Raising a lower bound with dressed operators: 4 electrons in 5 orbitals of cyclopropenone with its O–C2 bond stretched to 1.80 Å

Cyclopropenone (C₃H₂O, SMILES O=C1C=C1, with its heavy atoms numbered from the left), with its O–C2 bond stretched from 1.19 to 1.80 Å. Bond lengths in Å: C2–C3, C2–C4 1.43; C3–C4 1.35. We keep 4 electrons in 5 localized RHF/6-31G orbitals, and freeze the other 24. Filled in the mean field: 1 = σ(O–C2), 2 = π(C2–C3–C4). Empty: 3 = π*(C3–C4), 4 = p(C2), 5 = σ*(O–C2).

Let a_p and b_p remove an up and a down electron from orbital p, and E_pq = a_p†a_q + b_p†b_q. Then H = Σ h_pq E_pq + ½ Σ (pq|rs) (E_pq E_rs − δ_qr E_ps) is defined by these rounded integrals, with h_pq = h_qp and (pq|rs) = (qp|rs) = (rs|pq). Any others are set to zero. That can drop small repulsion integrals, apart from their mean field, which we add to h. With that and the rounding, this H is only a model of the active space. Energies are in millihartree.
h11 = −1804, h22 = −1536, h33 = −1105, h44 = −1413, h55 = −1082, h15 = 182, h24 = −168
(11|11) = 607, (11|22) = 301, (11|33) = 248, (11|44) = 470, (11|55) = 517, (22|22) = 423, (22|33) = 437, (22|44) = 390, (22|55) = 233, (33|33) = 498, (33|44) = 348, (33|55) = 200, (44|44) = 520, (44|55) = 355, (55|55) = 689
(12|12) = 12, (14|14) = 58, (15|15) = 140, (23|23) = 117, (24|24) = 82, (25|25) = 3, (34|34) = 40, (45|45) = 20
(11|15) = −70, (11|24) = 108, (22|15) = −59, (22|24) = −21, (33|15) = −43, (33|24) = −70, (44|15) = −105, (44|24) = 87, (55|15) = 108, (55|24) = 69
(12|14) = 26, (12|25) = −6, (12|45) = −14, (14|25) = −13, (14|45) = −31, (15|24) = −34, (23|34) = −66, (25|45) = 7

E₀ is the lowest energy of this finite-basis H for 4 electrons with total spin 0. ⟨H⟩ is linear in the moments γ_pq = ⟨E_pq⟩ and Γ(pq|rs) = ⟨E_pq E_rs⟩ − δ_qr γ_ps, the spin-free one- and two-electron reduced density matrices (RDMs). As H is real, we can take the state to be real, with γ_pq = γ_qp and Γ(pq|rs) = Γ(rs|pq) = Γ(qp|sr). Minimizing ⟨H⟩ over all values of the moments that meet a chosen set of necessary conditions is a semidefinite program, and gives a lower bound (the variational 2-RDM method, or bootstrap).

Our operators are the excitations E_pq, the triplet excitations M_pq = √6 b_p†a_q, the singlet pairs S_pq = b_q a_p + b_p a_q, the triplet pairs T_pq = √6 a_q a_p, the hole pairs S† and T†, and c_p = √2 a_p and c†. The square roots only clear fractions. Averaging a state over all directions of its spin leaves γ and Γ unchanged, so we always do so, for trial states too. Then γ and Γ determine the averages of our operators' products. Normal ordering gives
⟨S_pq†S_rs⟩ = Γ(pr|qs) + Γ(ps|qr)
⟨T_pq†T_rs⟩ = Γ(pr|qs) − Γ(ps|qr)
For holes, add 2δ_pq w_rs + 2δ_rs w_pq − δ_ps w_rq − δ_rq w_ps to each Γ(pq|rs), where w = δ − γ.

The N-representability conditions that we impose are:
- Sum rules, two for the number of electrons and one for the total spin: Σ γ_pp = 4, Σ_r Γ(pq|rr) = 3γ_pq and Σ_r Γ(pr|rq) = 0.
- Box bounds: 0 ≤ γ_pp ≤ 2, 0 ≤ Γ(pp|qq) ≤ 4, and any other γ is within ±1 and Γ within ±2.
- ⟨A†A⟩ ≥ 0 for each single operator A above.
- The square O†O has ⟨O†O⟩ ≥ 0 for every real combination O of the operators in a chosen basis, so that their moment matrix ⟨A†B⟩ is positive semidefinite. It has a block for each type of operator, and the constant 1 counts as type E. Complete blocks give the P (S, T), Q (S†, T†) and G (E, M) conditions.

This H is small enough to diagonalize, so we do that first. To make a trial state, we take the main kets of the exact lowest state, and optimize and round their amplitudes. This trial state, which we don't normalize, gives an upper bound. In its kets, pq creates the singlet pair a_p†b_q† + a_q†b_p†, and pp creates a_p†b_p†.
ψ = 100|11 22⟩ − 15|11 33⟩ − 11|22 55⟩ − 8|11 44⟩ − 6|22 44⟩ + 3|15 22⟩ − 2|12 45⟩ + 2|33 55⟩ + |15 24⟩ − |15 44⟩ + |44 55⟩
Its energy is U ≈ −4516.113, and its correlation energy, counted from its first ket, is 46. The orbitals hold 1.96, 1.94, 0.04, 0.02 and 0.03 electrons, each rounded separately. By the gap we mean U minus the lower bound, and by a gain or loss a rise or fall of the lower bound. We also solve with complete blocks beforehand, and use that bound and E₀ to judge our progress and decide when to stop.

We start with these operators in the basis:
Complete blocks: E, M
The bound is then −4539.70.

The solver's cost grows with the size of the moment matrix, so here we add dressed operators: fixed combinations of up to 5 terms, each of which takes only one row. To find candidates, we take the matrix that each block would have if it were complete, as 1 − θ times its value at the minimizer plus θ times its value in ψ. We search it for small submatrices with a negative eigenvalue, and round the lowest eigenvectors of the most promising. There are three ways to use each: imposing only its own square, adding it to the basis as one operator, so that it can mix with the others in its block, and adding each of its terms separately. Each way includes the one before. At each step we try each candidate as one operator, and keep the one that gains most. Afterwards we compare the three ways for the winner and a random sample of the others. Choices are made before rounding, and ties or very near ties are broken arbitrarily. Gains, losses and computed bounds follow from the rounded gaps, so a very small gain or loss shows as zero. Moments, matrix entries, weights and other diagnostics are each rounded from unrounded values, so they can disagree in the last digits, or show as zero when small. Numbers are computed in floating point unless they are called proved. Proved bounds are rounded outwards, and the windows between them come from the printed numbers, as do percentages. By the minimizer we mean the optimal moments, taken near their analytic centre if they aren't unique.

The dual solution is a certificate: it writes ⟨H⟩ as the bound plus nonnegative terms, such as weighted squares. A term's slack is its value in ψ, so the slacks add up to the gap and show where the bound, or ψ, falls short. In a tight certificate, an operator's square can therefore have a large weight only if the operator nearly annihilates ψ. A certificate's split into squares isn't unique, so squares that we quote in different places can come from different splits. If a square averages to −v at the minimizer, forcing it up to zero should raise the bound by about kv²/2, where k is its stiffness. A new operator often gains more than that, since it allows other squares too. One extra solve gives the stiffness of every square: 1/k = gᵀ(∇²Φ)⁻¹g, where g is the gradient of that average with respect to the independent moments, and Φ = −μ Σ log det is the interior-point solver's barrier, summed over the blocks and scalar inequalities, at the central path's point with μ = gap/200.

Step 1. The gap is 23.59. We try 13 candidates, and show 5.
Terms with most slack, taking at most one from each block: the square of E33 − 0.96 E24 + 0.88 E22 − 0.96 + … with weight 135 has 6; the square of M14 − 0.27 M25 + 0.26 M12 − 0.19 M41 + … with weight 26 has 2.7.
The off-diagonal moments that lower the minimizer's energy most, relative to ψ, are Γ(24|24) = −0.36 (−0.16 in ψ; coefficient 82 in ⟨H⟩, counting every term with this moment), Γ(14|14) = −0.36 (−0.11 in ψ; coefficient 58 in ⟨H⟩), Γ(15|15) = −0.29 (−0.22 in ψ; coefficient 140 in ⟨H⟩) and γ24 = 0.024 (0.002 in ψ; coefficient −336 in ⟨H⟩).
The minimizer has Γ(14|14) = −0.36 (−0.11 in ψ; coefficient 58 in ⟨H⟩), Γ(24|24) = −0.36 (−0.16 in ψ; coefficient 82 in ⟨H⟩), Γ(11|11) = 1.91, Γ(12|12) = 0.01, Γ(22|22) = 1.91 and Γ(44|44) = 0.055. For O = S44 + 0.2 S11 + 0.2 S22,
⟨O†O⟩ = 2Γ(44|44) + 0.08Γ(11|11) + 0.08Γ(22|22) + 0.8Γ(14|14) + 0.8Γ(24|24) + 0.16Γ(12|12) = 0.110 + 0.153 + 0.153 − 0.288 − 0.288 + 0.002 = −0.158, against 0.14 in ψ.
θ | O | ⟨O†O⟩ | in ψ | k | kv²/2 | gain from its square | as one operator | as separate terms
0.7 | S44 + 0.9 S33 + 0.8 S55 + 0.3 S22 + 0.2 S11 | −0.87 | 0.041 | 5.3 | 2.0 | 2.68 | 2.68 | 15.16
0.7 | S33 + 0.7 S44 + 0.2 S22 | −0.28 | 0.008 | 140 | 5.5 | 6.80 | 6.80 | 8.30
0 | S44 + 0.2 S11 + 0.2 S22 | −0.16 | 0.14 | 470 | 6.0 | 5.03 | 5.03 | 8.77
0 | S33 + 0.2 S22 | −0.069 | 0.010 | 1000 | 2.4 | 3.52 | 3.52 | 4.08
0 | T14 − 0.7 T25 | −0.031 | 0.036 | 310 | 0.15 | 0.42 | 0.42 | 0.42
We keep S33 + 0.7 S44 + 0.2 S22. To see why S33 and S22 go together, note that S33|11 33⟩ = S22|11 22⟩. These kets have amplitudes −15 and 100 in ψ, so they cancel in S33 + 0.15 S22. Its square averages to 0.00051 in ψ, against 0.087 for S33 alone.

Step 2. The gap is 16.79. We try 11 candidates, and show 5.
Terms with most slack: the square of E55 + E15 + 0.54 E11 − 1.08 + … with weight 200 has 3.2; the square of M14 − 0.19 M25 − 0.18 M41 − 0.16 M12 + … with weight 34 has 3.1.
Off the diagonal, the energy is lowered most by Γ(14|14) = −0.34 (−0.11 in ψ; coefficient 58 in ⟨H⟩), Γ(24|24) = −0.27 (−0.16 in ψ; coefficient 82 in ⟨H⟩), Γ(15|15) = −0.28 (−0.22 in ψ; coefficient 140 in ⟨H⟩) and γ24 = 0.015 (0.002 in ψ; coefficient −336 in ⟨H⟩).
The minimizer has Γ(11|44) = 0 (0.027 in ψ), Γ(12|45) = 0.031 (0.018 in ψ; coefficient −28 in ⟨H⟩), Γ(14|41) = 0 (−0.015 in ψ; coefficient 58 in ⟨H⟩), Γ(15|42) = −0.023, Γ(22|55) = 0.04 and Γ(25|52) = −0.02. For O = T14 − 0.6 T25,
⟨O†O⟩ = [Γ(11|44) − Γ(14|41)] + 0.36[Γ(22|55) − Γ(25|52)] − 1.2[Γ(12|45) − Γ(15|42)] = 0.000 + 0.022 − 0.065 = −0.043, against 0.032 in ψ.
θ | O | ⟨O†O⟩ | in ψ | k | kv²/2 | gain from its square | as one operator | as separate terms
0.7 | S55 + 0.8 S44 + 0.2 S11 + 0.1 S22 | −0.30 | 0.013 | 66 | 3.0 | 4.31 | 4.31 | 8.36
0.7 | S55 + 0.4 S44 + 0.16 S11 | −0.13 | 0.007 | 390 | 3.3 | 5.04 | 5.04 | 6.61
0 | S11† + 0.9 S22† + 0.3 S44† + 0.2 S55† + 0.1 S33† | −0.26 | 0.16 | 14 | 0.47 | 0.36 | 0.36 | 2.86
0 | T14 − 0.6 T25 | −0.043 | 0.032 | 610 | 0.56 | 1.17 | 1.17 | 1.17
0.7 | T15 − 0.3 T24 | −0.010 | 0.0002 | 1700 | 0.09 | 0.08 | 0.08 | 0.16
We keep S55 + 0.4 S44 + 0.16 S11. Note that S55|22 55⟩ = S11|11 22⟩. These kets have amplitudes −11 and 100 in ψ, so they cancel in S55 + 0.11 S11. Its square averages to 0.00005 in ψ, against 0.048 for S55 alone.

Step 3. The gap is 11.75. We try 11 candidates, and show 5.
Terms with most slack: the square of E24 − 0.88 E33 − 0.84 E22 + 0.81 E11 + … with weight 72 has 2.5; the square of M14 + 0.8 M54 + 0.73 M45 − 0.25 M12 + … with weight 20 has 1.3.
Off the diagonal, the energy is lowered most by Γ(24|24) = −0.26 (−0.16 in ψ; coefficient 82 in ⟨H⟩), Γ(14|14) = −0.25 (−0.11 in ψ; coefficient 58 in ⟨H⟩), Γ(15|15) = −0.25 (−0.22 in ψ; coefficient 140 in ⟨H⟩) and γ24 = 0.016 (0.002 in ψ; coefficient −336 in ⟨H⟩).
The minimizer has Γ(23|23) = −0.320 (−0.290 in ψ; coefficient 117 in ⟨H⟩), Γ(22|22) = 1.90 and Γ(33|33) = 0.042. For O = S33 + 0.2 S22,
⟨O†O⟩ = 2Γ(33|33) + 0.08Γ(22|22) + 0.8Γ(23|23) = 0.084 + 0.152 − 0.256 = −0.020, against 0.010 in ψ.
θ | O | ⟨O†O⟩ | in ψ | k | kv²/2 | gain from its square | as one operator | as separate terms
0 | S33 + 0.2 S22 | −0.020 | 0.010 | 1700 | 0.34 | 0.39 | 1.57 | 2.31
0 | S44 + S55 + 0.3 S11 + 0.2 S22 | −0.12 | 0.12 | 56 | 0.40 | 0.37 | 1.07 | 3.32
0.7 | S33 + 0.15 S22 | −0.022 | 0.0005 | 2100 | 0.51 | 0.79 | 1.37 | 2.31
0 | S11† + 0.6 S22† + 0.2 S44† + 0.2 S55† | −0.088 | 0.10 | 58 | 0.22 | 0.28 | 0.28 | 0.76
0 | T15 − 0.6 T24 | −0.029 | 0.0023 | 790 | 0.33 | 0.47 | 0.47 | 0.79
We keep S33 + 0.2 S22. Since S33 takes an electron from the nearly empty π*(C3–C4), it nearly annihilates ψ, and its square averages to only 0.087 there.

Step 4. The gap is 10.18. We try 10 candidates, and show 5.
The minimizer has Γ(11|11) = 1.928 (1.960 in ψ) and Γ(14|14) = −0.23 (−0.11 in ψ; coefficient 58 in ⟨H⟩). For A = S11†, B = S44† and C = S55†,
⟨A†A⟩ = 4 − 4γ11 + 2Γ(11|11) = 0.085
⟨A†B⟩ = 2Γ(14|14) = −0.46, ⟨B†B⟩ = 4 − 4γ44 + 2Γ(44|44) = 3.92
⟨A†C⟩ = 2Γ(15|15) = −0.47, ⟨B†C⟩ = 2Γ(45|45) = 0.05, ⟨C†C⟩ = 4 − 4γ55 + 2Γ(55|55) = 3.90
So O = A + 0.1B + 0.1C has ⟨O†O⟩ = −0.022, against 0.0086 in ψ.
θ | O | ⟨O†O⟩ | in ψ | k | kv²/2 | gain from its square | as one operator | as separate terms
0 | S33 − S55 − 0.9 S44 − 0.3 S11 | −0.15 | 0.10 | 19 | 0.21 | 0.12 | 1.05 | 1.75
0 | S15 − 0.8 S24 | −0.022 | 0.0059 | 1700 | 0.41 | 0.65 | 0.82 | 1.14
0 | S22† + 0.8 S11† + 0.2 S44† + 0.2 S55† + 0.1 S33† | −0.12 | 0.087 | 32 | 0.23 | 0.22 | 0.22 | 1.23
0 | S11† + 0.1 S44† + 0.1 S55† | −0.022 | 0.0086 | 1300 | 0.31 | 0.49 | 0.49 | 0.57
0 | T15 − 0.6 T24 | −0.023 | 0.0023 | 1000 | 0.26 | 0.45 | 0.45 | 0.69
We keep S33 − S55 − 0.9 S44 − 0.3 S11. Since S44 takes an electron from the nearly empty p(C2), it nearly annihilates ψ, and its square averages to only 0.039 there.

Step 5. The gap is 9.13. We try 11 candidates, and show 5.
The minimizer has Γ(22|22) = 1.922 (1.938 in ψ) and Γ(24|24) = −0.20 (−0.16 in ψ; coefficient 82 in ⟨H⟩). For A = S22†, B = S11†, C = S44† and D = S33†,
⟨A†A⟩ = 4 − 4γ22 + 2Γ(22|22) = 0.097
⟨A†B⟩ = 2Γ(12|12) = 0.020, ⟨B†B⟩ = 4 − 4γ11 + 2Γ(11|11) = 0.08
⟨A†C⟩ = 2Γ(24|24) = −0.403, ⟨B†C⟩ = 2Γ(14|14) = −0.42, ⟨C†C⟩ = 4 − 4γ44 + 2Γ(44|44) = 3.91
⟨A†D⟩ = 2Γ(23|23) = −0.539, ⟨B†D⟩ = 2Γ(13|13) = −0.04, ⟨C†D⟩ = 2Γ(34|34) = 0.06, ⟨D†D⟩ = 4 − 4γ33 + 2Γ(33|33) = 3.91
So O = A + 0.4B + 0.15C + 0.14D has ⟨O†O⟩ = −0.034, against 0.022 in ψ.
θ | O | ⟨O†O⟩ | in ψ | k | kv²/2 | gain from its square | as one operator | as separate terms
0 | S15 + 0.5 S55 | −0.0092 | 0.0059 | 5300 | 0.22 | 0.27 | 1.19 | 1.65
0 | S55 + 0.8 S15 + 0.1 S11 | −0.024 | 0.0029 | 3100 | 0.89 | 1.08 | 1.19 | 1.65
0.7 | S55 + 0.6 S15 + 0.1 S11 | −0.019 | 0.0015 | 5000 | 0.90 | 1.08 | 1.16 | 1.65
0 | S22† + 0.4 S11† + 0.15 S44† + 0.14 S33† | −0.034 | 0.022 | 190 | 0.11 | 0.18 | 0.18 | 0.26
0.7 | T15 − 0.4 T24 | −0.014 | 0.0005 | 2300 | 0.23 | 0.35 | 0.35 | 0.49
We keep S15 + 0.5 S55.

Step 6. The gap is 7.94. We try 10 candidates, and show 5.
Slack in each block or other part of the certificate, leaving out any that rounds to zero: single operators 0.2, E 4.7, M 1.9, S 1.1.
Terms with most slack: the square of E22 + E33 − 0.98 E11 − 0.89 E24 + … with weight 53 has 2.3; the square of M14 + 0.32 M54 − 0.29 M12 + 0.24 M45 + … with weight 31 has 0.7; the square of S44 + 0.34 S33 + 0.26 S55 + 0.17 S22 + … with weight 69 has 0.6.
Off the diagonal, the energy is lowered most by Γ(14|14) = −0.20 (−0.11 in ψ; coefficient 58 in ⟨H⟩), Γ(24|24) = −0.19 (−0.16 in ψ; coefficient 82 in ⟨H⟩), γ24 = 0.011 (0.002 in ψ; coefficient −336 in ⟨H⟩) and Γ(15|15) = −0.237 (−0.217 in ψ; coefficient 140 in ⟨H⟩).
The minimizer has Γ(33|33) = 0.035 (0.044 in ψ) and Γ(12|54) = 0.021 (0.006 in ψ; coefficient −28 in ⟨H⟩). For A = S33, B = S15, C = S24 and D = S22,
⟨A†A⟩ = 2Γ(33|33) = 0.070
⟨A†B⟩ = 2Γ(13|53) = −0.008, ⟨B†B⟩ = Γ(11|55) + Γ(15|51) = 0.007
⟨A†C⟩ = 2Γ(23|43) = 0.006, ⟨B†C⟩ = Γ(12|54) + Γ(14|52) = 0.013, ⟨C†C⟩ = Γ(22|44) + Γ(24|42) = 0.013
⟨A†D⟩ = 2Γ(23|23) = −0.540, ⟨B†D⟩ = 2Γ(12|52) = 0.00, ⟨C†D⟩ = 2Γ(22|24) = 0.03, ⟨D†D⟩ = 2Γ(22|22) = 3.84
So O = A + 0.7B − 0.6C + 0.14D has ⟨O†O⟩ = −0.032, against 0.0036 in ψ.
θ | O | ⟨O†O⟩ | in ψ | k | kv²/2 | gain from its square | as one operator | as separate terms
0 | S33 + 0.7 S15 − 0.6 S24 + 0.14 S22 | −0.032 | 0.0036 | 940 | 0.48 | 0.71 | 0.94 | 1.28
0 | S11† + 0.1 S44† + 0.1 S55† | −0.030 | 0.0086 | 2100 | 0.95 | 0.96 | 0.96 | 1.04
0.7 | S11† + 0.1 S55† + 0.07 S44† | −0.026 | 0.0020 | 2300 | 0.78 | 0.77 | 0.77 | 1.04
0.7 | T15 − 0.4 T24 | −0.017 | 0.0005 | 2500 | 0.36 | 0.40 | 0.40 | 0.55
0 | T15 − 0.5 T24 | −0.020 | 0.0011 | 1600 | 0.32 | 0.33 | 0.33 | 0.55
We keep S11† + 0.1 S44† + 0.1 S55†. Note that S11†|22 55⟩ = S55†|11 22⟩. These kets have amplitudes −11 and 100 in ψ, so they cancel in S11† + 0.11 S55†. Its square averages to 0.014 in ψ, against 0.062 for S11† alone.

Step 7. The gap is 6.98. We try 13 candidates, and show 5.
θ | O | ⟨O†O⟩ | in ψ | k | kv²/2 | gain from its square | as one operator | as separate terms
0 | S15 + S33 − 0.6 S24 + 0.3 S44 + 0.2 S22 | −0.034 | 0.0056 | 620 | 0.36 | 0.51 | 0.64 | 0.75
0.7 | S33 + 0.8 S15 − 0.5 S24 + 0.3 S44 + 0.18 S22 | −0.029 | 0.0021 | 930 | 0.39 | 0.58 | 0.62 | 0.75
0 | S22† + 0.6 S11† + 0.15 S44† + 0.14 S33† + 0.1 S55† | −0.028 | 0.015 | 120 | 0.05 | 0.09 | 0.10 | 0.26
0.7 | S22† + 0.6 S11† + 0.15 S33† + 0.12 S44† + 0.07 S55† | −0.029 | 0.0049 | 120 | 0.05 | 0.10 | 0.13 | 0.26
0.7 | T15 − 0.5 T24 | −0.021 | 0.0011 | 1900 | 0.42 | 0.39 | 0.39 | 0.55
We keep S15 + S33 − 0.6 S24 + 0.3 S44 + 0.2 S22.

Step 8. The gap is 6.34. We try 10 candidates, and show 4.
The minimizer has Γ(12|54) = 0.014 (0.006 in ψ; coefficient −28 in ⟨H⟩), Γ(14|52) = −0.007 (−0.001 in ψ; coefficient −26 in ⟨H⟩), Γ(11|55) = 0.004, Γ(15|51) = 0.004, Γ(22|44) = 0.011 and Γ(24|42) = −0.002. For O = T15 − 0.7 T24,
⟨O†O⟩ = [Γ(11|55) − Γ(15|51)] + 0.49[Γ(22|44) − Γ(24|42)] − 1.4[Γ(12|54) − Γ(14|52)] = 0.000 + 0.006 − 0.029 = −0.023, against 0.0039 in ψ.
θ | O | ⟨O†O⟩ | in ψ | k | kv²/2 | gain from its square | as one operator | as separate terms
0 | S45 − 0.1 S12 | −0.0059 | 0.0050 | 7500 | 0.13 | 0.16 | 0.16 | 0.18
0.7 | S22† + 0.7 S11† + 0.14 S33† + 0.13 S44† + 0.08 S55† | −0.039 | 0.0056 | 130 | 0.10 | 0.23 | 0.25 | 0.46
0.7 | T15 − 0.5 T24 | −0.018 | 0.0011 | 3200 | 0.52 | 0.42 | 0.42 | 0.52
0 | T15 − 0.7 T24 | −0.023 | 0.0039 | 1600 | 0.42 | 0.36 | 0.36 | 0.52
We keep T15 − 0.5 T24.

Step 9. The gap is 5.92. We try 10 candidates, and show 5.
Terms with most slack: the square of E24 − 0.6 E22 − 0.57 E33 + 0.47 E11 + … with weight 113 has 1.8; the square of S11† + 0.1 S44† + 0.1 S55† with weight 46 has 0.40.
Off the diagonal, the energy is lowered most by Γ(15|24) = 0.12 (0.08 in ψ; coefficient −68 in ⟨H⟩), Γ(14|14) = −0.16 (−0.11 in ψ; coefficient 58 in ⟨H⟩), Γ(15|15) = −0.237 (−0.217 in ψ; coefficient 140 in ⟨H⟩) and Γ(24|24) = −0.188 (−0.156 in ψ; coefficient 82 in ⟨H⟩).
The minimizer has Γ(24|33) = 0.004 (0.000 in ψ; coefficient −140 in ⟨H⟩) and Γ(34|43) = −0.010 (0.000 in ψ; coefficient 40 in ⟨H⟩). For A = S23 and B = S34,
⟨A†A⟩ = Γ(22|33) + Γ(23|32) = 0
⟨A†B⟩ = Γ(23|34) + Γ(24|33) = 0.0062, ⟨B†B⟩ = Γ(33|44) + Γ(34|43) = 0.010
So O = A − 0.5B has ⟨O†O⟩ = −0.0037, against 0 in ψ.
θ | O | ⟨O†O⟩ | in ψ | k | kv²/2 | gain from its square | as one operator | as separate terms
0 | S23 − 0.5 S34 | −0.0037 | 0 | 6400 | 0.04 | 0.06 | 0.06 | 0.11
0 | S22† + 0.14 S33† + 0.1 S44† | −0.020 | 0.0056 | 730 | 0.15 | 0.15 | 0.48 | 0.58
0 | S22† + 0.8 S11† + 0.2 S44† + 0.1 S33† + 0.1 S55† | −0.081 | 0.037 | 92 | 0.30 | 0.33 | 0.37 | 0.66
0.7 | S22† + 0.9 S11† + 0.14 S33† + 0.14 S44† + 0.1 S55† | −0.10 | 0.006 | 76 | 0.38 | 0.43 | 0.44 | 0.66
0 | S11† + 0.12 S55† + 0.08 S44† | −0.0029 | 0.0035 | 24000 | 0.10 | 0.11 | 0.12 | 0.12
We keep S22† + 0.14 S33† + 0.1 S44†. Note that S22†|11 33⟩ = S33†|11 22⟩. These kets have amplitudes −15 and 100 in ψ, so they cancel in S22† + 0.15 S33†. Its square averages to 0.027 in ψ, against 0.11 for S22† alone.

Step 10. The gap is 5.44. We try 7 candidates, and show 5.
The minimizer has Γ(23|34) = 0.006 (0.000 in ψ; coefficient −132 in ⟨H⟩), Γ(24|33) = 0.006 (0.000 in ψ; coefficient −140 in ⟨H⟩), Γ(34|43) = −0.012 (0.000 in ψ; coefficient 40 in ⟨H⟩), Γ(22|33) = 0, Γ(23|32) = 0 and Γ(33|44) = 0.025. For O = S23 − 0.6 S34,
⟨O†O⟩ = [Γ(22|33) + Γ(23|32)] + 0.36[Γ(33|44) + Γ(34|43)] − 1.2[Γ(23|34) + Γ(24|33)] = 0.0000 + 0.0047 − 0.0144 = −0.0097, against 0 in ψ.
θ | O | ⟨O†O⟩ | in ψ | k | kv²/2 | gain from its square | as one operator | as separate terms
0 | S23 − 0.6 S34 | −0.010 | 0 | 8700 | 0.44 | 0.48 | 0.48 | 0.63
0 | S11† + 0.12 S55† + 0.08 S44† | −0.0025 | 0.0035 | 21000 | 0.07 | 0.07 | 0.08 | 0.11
0 | S11† + 0.4 S24† + 0.1 S44† + 0.1 S55† | −0.010 | 0.016 | 2200 | 0.11 | 0.14 | 0.20 | 0.31
0 | T14 − 0.6 T25 + 0.2 T45 − 0.02 T12 | −0.0024 | 0.029 | 1000 | <0.01 | 0.00 | 0.00 | 0.00
0 | T14 − 0.6 T25 − 0.02 T12 | −0.0013 | 0.030 | 1000 | <0.01 | 0.00 | 0.00 | 0.00
We keep S23 − 0.6 S34.

Step 11. The gap is 4.96. We try 11 candidates, and show 5.
The minimizer has Γ(15|42) = −0.024 (−0.014 in ψ; coefficient −68 in ⟨H⟩) and Γ(11|44) = 0.018 (0.027 in ψ). For A = T14, B = T25, C = T45 and D = T12,
⟨A†A⟩ = Γ(11|44) − Γ(14|41) = 0.0302
⟨A†B⟩ = Γ(12|45) − Γ(15|42) = 0.0492, ⟨B†B⟩ = Γ(22|55) − Γ(25|52) = 0.0833
⟨A†C⟩ = Γ(14|45) − Γ(15|44) = −0.0046, ⟨B†C⟩ = Γ(24|55) − Γ(25|54) = 0.0060, ⟨C†C⟩ = Γ(44|55) − Γ(45|54) = 0.025
⟨A†D⟩ = Γ(11|24) − Γ(12|41) = 0.016, ⟨B†D⟩ = Γ(12|25) − Γ(15|22) = −0.155, ⟨C†D⟩ = Γ(14|25) − Γ(15|24) = −0.08, ⟨D†D⟩ = Γ(11|22) − Γ(12|21) = 5.68
So O = A − 0.6B + 0.3C − 0.02D has ⟨O†O⟩ = −0.0027, against 0.029 in ψ.
θ | O | ⟨O†O⟩ | in ψ | k | kv²/2 | gain from its square | as one operator | as separate terms
0 | S33 − 0.9 S24 + 0.2 S22 − 0.04 S11 | −0.016 | 0.023 | 850 | 0.11 | 0.09 | 0.41 | 0.41
0 | S24 − S33 − 0.2 S22 | −0.011 | 0.018 | 1400 | 0.08 | 0.07 | 0.41 | 0.41
0.7 | S33 − 0.47 S24 + 0.15 S22 + 0.11 S55 | −0.0072 | 0.0026 | 8800 | 0.23 | 0.17 | 0.41 | 0.41
0 | T14 − 0.6 T25 + 0.3 T45 | −0.0014 | 0.030 | 930 | <0.01 | 0.00 | 0.00 | 0.00
0 | T14 − 0.6 T25 + 0.3 T45 − 0.02 T12 | −0.0027 | 0.029 | 1000 | <0.01 | 0.00 | 0.00 | 0.00
We keep S33 − 0.9 S24 + 0.2 S22 − 0.04 S11.

With 11 dressed operators, the bound is −4520.66 and the gap is 4.55. We stop here, because the gap meets our target of 4.62. We did try 6 more candidates, which would have gained up to 0.26, but we leave them out. The operators' squares alone would leave a gap of 8.17, and their separate terms (16 operators) would leave 4.14.
For comparison, a greedy search with up to 11 plain operators, which also adds many operators at once and prunes them, picks these, with the gap after each: S11, S22 and S44 → 14.82; S33 → 11.14; S55 → 8.43; S15 → 7.48; S24 → 6.66; T15 and T24 → 6.21. It takes one more step, to a gap of 6.06 with 11 operators added in all, but we undo it because it gains less per operator than this search's threshold for a last step, about 1.4% of the gap. For the dressed operators the threshold was 0.5%, so the comparison isn't on equal terms.

Completing every block, which gives all of P, Q and G, would leave a gap of 3.87. Adding the T1 and T2 conditions as well, ⟨O†O + OO†⟩ ≥ 0 for every cubic O, would leave 0.565.

The sum-of-squares certificate for the conditions that we chose, rounded to rational numbers and verified in exact arithmetic, proves E₀ ≥ −4520.67. These are some of its main squares:
weight | operator | slack
188 | E15 − 0.3 E24 + 0.21 E33 − 0.39 + … | 0.33
104 | E24 + 0.49 E11 − 0.38 E22 + 0.35 E55 + … | 0.93
70 | M44 + 0.76 M55 + 0.45 M22 + 0.43 M11 + … | 0.05
60 | E54 − 0.69 E12 − 0.62 E45 − 0.27 E14 + … | 0.85
52 | E14 − 0.61 E25 − 0.28 E45 + 0.27 E21 + … | 0.35
42 | M15 − 0.4 M24 − 0.35 M55 − 0.12 M51 + … | 0.10
The sum E11 + E55 counts the electrons in σ(O–C2) and σ*(O–C2) together, and that number fluctuates much less than its parts: its variance is 0.014 in ψ, against 0.065 for E11 alone.

With the trial state, we have proved −4520.67 ≤ E₀ ≤ −4516.11, a window of 4.56, or 10% of ψ's correlation energy. Our earlier diagonalization gave E₀ ≈ −4516.67, so the lower bound is off by 4.00 and the upper by 0.56.